A ground-state bootstrap for the bond-alternating XXZ chain

Each cell n ∈ ℤ has two spins ½, with Pauli matrices (Xₙ, Yₙ, Zₙ) and (X′ₙ, Y′ₙ, Z′ₙ), and

H = Σₙ [XₙX′ₙ + YₙY′ₙ + ZₙZ′ₙ + 2 (X′ₙXₙ₊₁ + Y′ₙYₙ₊₁) − 0.5 Z′ₙZₙ₊₁].

Without a trial state, bound ⟨YₙY′ₙ⟩ and the energy per cell, e, in every translation-invariant ground state.

Bounds are rounded outwards (lower ones down, upper ones up). Widths and percentages come from the printed bounds.

A ground state is stationary and no local operator A can lower its energy, so ⟨[H, A]⟩ = 0 and ⟨A†[H, A]⟩ ≥ 0. For example,

[H, Xₙ] = 2i(−2Y′ₙ₋₁Zₙ − 0.5Z′ₙ₋₁Yₙ + YₙZ′ₙ − ZₙY′ₙ),
[H, Zₙ] = 2i(−2X′ₙ₋₁Yₙ + 2Y′ₙ₋₁Xₙ + XₙY′ₙ − YₙX′ₙ),
[H, X′ₙ] = 2i(−YₙZ′ₙ + ZₙY′ₙ − 0.5Y′ₙZₙ₊₁ − 2Z′ₙYₙ₊₁),
[H, Z′ₙ] = 2i(−XₙY′ₙ + YₙX′ₙ + 2X′ₙYₙ₊₁ − 2Y′ₙXₙ₊₁).

A semidefinite program over locally translation-invariant density matrices on four spins (ordered 1, 1′, 2, …) gives only ⟨YₙY′ₙ⟩ ≤ 1. Each line adds one equation, or the real part of one inequality, rescaled and with its strings translated to the origin. It was picked for its gain and brevity, from up to 12 violated ones tried at that step. Its value at the previous optimum and the program's new bound follow.
- A = Y′₁ − iZ′₁X₂: ⟨2X₁X′₁ + 2Y₁Y′₁ + 2Z₁Z′₁ + 4X′₁X₂ + Y′₁Y₂ − Z′₁Z₂ + 2X₁X₂⟩ ≤ −4 (was 2.00), and now ⟨YₙY′ₙ⟩ ≤ 0.250.
- A = X′₁ − iY′₁Z₂ + iZ′₁Y₂: ⟨8X₁X′₁ + 6Y₁Y′₁ + 6Z₁Z′₁ − 6X′₁X₂ + 10Y′₁Y₂ + 5Z′₁Z₂ − 4X₁X₂ + 4Y₁Y₂ + 4Z₁Z₂ − 4X′₁X′₂⟩ ≤ −6 (was 20.16), and now ⟨YₙY′ₙ⟩ ≤ 0.148.
- A = X′₁X₂ + 2Z′₁Z₂: ⟨4X₁X′₁ + 5Y₁Y′₁ + Z₁Z′₁ − 2Y₁Y₂ − 2Y′₁Y′₂⟩ ≤ 0 (was 1.51), and now ⟨YₙY′ₙ⟩ ≤ 0.120.
- A = 2X′₁ − X₂ − 2iY′₁Z₂: ⟨16X₁X′₁ + 18Y₁Y′₁ + 18Z₁Z′₁ − 28X′₁X₂ + 32Y′₁Y₂ + 7Z′₁Z₂ + 16Z₁Z₂ + 8Y′₁Y′₂⟩ ≤ −8 (was 1.37), and now ⟨YₙY′ₙ⟩ ≤ 0.109.

Starting afresh from e ≤ 4.873:
- A = 2Z′₁ − Z₂ + 2iY′₁X₂: ⟨9X₁X′₁ + 9Y₁Y′₁ + 8Z₁Z′₁ + 26X′₁X₂ + 26Y′₁Y₂ − 24Z′₁Z₂ + 8X₁X₂ + 4Y′₁Y′₂⟩ ≤ −24 (was 80.41), and now e ≤ −0.068.
- A = X′₁ − iY′₁Z₂ + 2iZ′₁Y₂: ⟨10X₁X′₁ + 6Y₁Y′₁ + 6Z₁Z′₁ − 2X′₁X₂ + 10Y′₁Y₂ + 5Z′₁Z₂ − 4X₁X₂ + 4Y₁Y₂ + 2Z₁Z₂ − 4X′₁X′₂⟩ ≤ −7 (was 11.10), and now e ≤ −0.370.
- A = Y₂ − 2iX′₁Z₂ + iZ′₁X₂: ⟨6X₁X′₁ + 10Y₁Y′₁ + 6Z₁Z′₁ + 10X′₁X₂ − 2Y′₁Y₂ + 5Z′₁Z₂ − 4Y₁Y₂ + 4X′₁X′₂ − 4Y′₁Y′₂ + 2Z′₁Z′₂⟩ ≤ −7 (was 20.48), and now e ≤ −1.100.
The short conditions tried left ⟨YₙY′ₙ⟩ ≥ −1 almost or wholly unchanged.

The state may be averaged over complex conjugation and over the Pauli strings that commute with H, which settles many equations. With the remaining ones that fit the window (for single strings A within it), and the inequalities of all A on k adjacent spins, the bounds are as follows. Widths are those of e, relative to the estimate |e| ≈ 4.04633 from the trial state below.

spins | k | equations | ⟨YₙY′ₙ⟩ | e | width / |e| | time
3 | 1 | 0 | −1 to 1 | −4.501 to 0.001 | 111% | 0.05 s
4 | 2 | 0 | −1 to 0.032 | −4.501 to −2.242 | 56% | 0.1 s
5 | 3 | 12 | −0.910 to −0.158 | −4.232 to −3.162 | 26% | 0.5 s
6 | 4 | 36 | −0.903 to −0.224 | −4.232 to −3.651 | 14% | 14 s

A matrix-product state of bond dimension 32 has ⟨YₙY′ₙ⟩ = −0.5287 and proves e ≤ −4.04633. On six spins:

conditions | ⟨YₙY′ₙ⟩
equations only | −0.909 to 0.843
equations, k = 1 | −0.909 to 0.799
equations, k = 2 | −0.909 to −0.087
equations, k = 3 | −0.909 to −0.165
equations, k = 4 | −0.903 to −0.224
e ≤ −4.04633 only | −0.927 to −0.245
equations, k = 4, e ≤ −4.04633 | −0.816 to −0.358

On six spins positivity alone gives e ≥ −4.232, and commutators add nothing to these digits. Without a trial state, the best bounds are −0.903 ≤ ⟨YₙY′ₙ⟩ ≤ −0.224 and −4.232 ≤ e ≤ −3.651. They come from the first table's row for six spins. The programs' certificates are not printed.